Ten impenetrable particles of unequal masses

Point particles of masses 1, 1, 6, 1, 6, 6, 6, 6, 6 and 6 keep that order in a hard box of length 1. H = −Σ(1/mᵢ)∂ᵢ², and ψ vanishes at every contact, so this is a billiard in a 10-simplex. Bound its ground energy E, in units of π².

Bounds are rounded outwards (lower ones down, upper ones up). Percentages come from the printed bounds.

Equal masses m are free fermions with E = 385/m, and adding mass lowers E, so 385/6 ≤ E ≤ 385.

Let s₀, …, s₁₀ be the gaps. Their product φ is positive, and its local energy Hφ/φ, whose minimum is a lower bound (Barta), is 2/(s₀s₁) + 2/(s₁s₂) + 1/(3s₂s₃) + 2/(s₃s₄) + 1/(3s₄s₅) + 1/(3s₅s₆) + 1/(3s₆s₇) + 1/(3s₇s₈) + 1/(3s₈s₉) + 1/(3s₉s₁₀). Apply AM–GM with the weights (7, 7, 2, 8, 2, 3, 3, 3, 3, 4)/42. The resulting monomial is least at s = (7, 14, 9, 10, 10, 5, 6, 6, 6, 7, 4)/84, so π²E ≥ 8×42³/(4⁴·5⁵·6¹⁸·7²⁸·8⁸·9⁹·10²⁰·12⁴·14¹⁴·18¹²·24⁴)^(1/42), or E ≥ 81.93.

Dropping the kinetic energy of every (k + 1)-th particle turns it into a wall that may stand anywhere. A block between walls costs e/length², and by Hölder the blocks together cost at least (Σ∛e)³. Unequal blocks are triangles and tetrahedra, certified by finite elements. Their e and all cube roots are rounded down.

k | frozen particles | blocks' masses and e | cost
1 | 1, 3, 5, 7, 9 | (1) 1; (1) 1; (6) 1/6; (6) 1/6; (6) 1/6 | (1 + 1 + 0.550 + 0.550 + 0.550)³ ≥ 48.62
1 | 2, 4, 6, 8, 10 | (1) 1; (6) 1/6; (6) 1/6; (6) 1/6; (6) 1/6 | (1 + 0.550 + 0.550 + 0.550 + 0.550)³ ≥ 32.76
2 | 1, 4, 7, 10 | (1, 6) 2.475; (6, 6) 5/6; (6, 6) 5/6 | (1.352 + 0.941 + 0.941)³ ≥ 33.82
2 | 2, 5, 8 | (1) 1; (6, 1) 2.475; (6, 6) 5/6; (6, 6) 5/6 | (1 + 1.352 + 0.941 + 0.941)³ ≥ 75.90
2 | 3, 6, 9 | (1, 1) 5; (1, 6) 2.475; (6, 6) 5/6; (6) 1/6 | (1.709 + 1.352 + 0.941 + 0.550)³ ≥ 94.32
3 | 1, 5, 9 | (1, 6, 1) 9.806; (6, 6, 6) 7/3; (6) 1/6 | (2.140 + 1.326 + 0.550)³ ≥ 64.77
3 | 2, 6, 10 | (1) 1; (6, 1, 6) 4.941; (6, 6, 6) 7/3 | (1 + 1.703 + 1.326)³ ≥ 65.40
3 | 3, 7 | (1, 1) 5; (1, 6, 6) 5.220; (6, 6, 6) 7/3 | (1.709 + 1.734 + 1.326)³ ≥ 108.4
3 | 4, 8 | (1, 1, 6) 8.718; (6, 6, 6) 7/3; (6, 6) 5/6 | (2.058 + 1.326 + 0.941)³ ≥ 80.90

Each particle moves in k of its k + 1 rows, so E ≥ 48.62 + 32.76 ≥ 81.38, E ≥ (33.82 + 75.90 + 94.32)/2 ≥ 102.0 and E ≥ (64.77 + 65.40 + 108.4 + 80.90)/3 ≥ 106.4. From above, try Πsᵃ, with a power a for each gap.

gap | adjacent Σ1/m | a | Σ(1/m)/(2a − 1) | mean s
s₀ | 1 | 7/4 | 2/5 | 4.5/44 = 0.102
s₁ | 1 + 1 = 2 | 9/4 | 4/7 | 5.5/44 = 0.125
s₂ | 1 + 1/6 = 7/6 | 7/4 | 7/15 | 4.5/44 = 0.102
s₃ | 1/6 + 1 = 7/6 | 7/4 | 7/15 | 4.5/44 = 0.102
s₄ | 1 + 1/6 = 7/6 | 7/4 | 7/15 | 4.5/44 = 0.102
s₅ | 1/6 + 1/6 = 1/3 | 5/4 | 2/9 | 3.5/44 = 0.080
s₆ | 1/6 + 1/6 = 1/3 | 5/4 | 2/9 | 3.5/44 = 0.080
s₇ | 1/6 + 1/6 = 1/3 | 5/4 | 2/9 | 3.5/44 = 0.080
s₈ | 1/6 + 1/6 = 1/3 | 5/4 | 2/9 | 3.5/44 = 0.080
s₉ | 1/6 + 1/6 = 1/3 | 5/4 | 2/9 | 3.5/44 = 0.080
s₁₀ | 1/6 | 1 | 1/6 | 3/44 = 0.068

With Σ(2a + 1) = 44 and the fourth column's sum, Dirichlet's integral gives π²E ≤ 43×42×(2299/630)/4. A polynomial factor improves on it:

degree | terms | E ≤ | excess over 108.4 | time
0 | 1 | 167.0 | 54% | 7 ms
1 | 11 | 161.8 | 49% | 8 ms
2 | 66 | 150.2 | 39% | 20 ms
3 | 286 | 145.2 | 34% | 0.2 s

So 108.4 ≤ E ≤ 145.2, where the lower bound is the cost of freezing particles 3 and 7, since each row is a bound by itself. The last trial state has the mean gaps (0.106, 0.135, 0.111, 0.110, 0.109, 0.074, 0.074, 0.074, 0.073, 0.074, 0.060).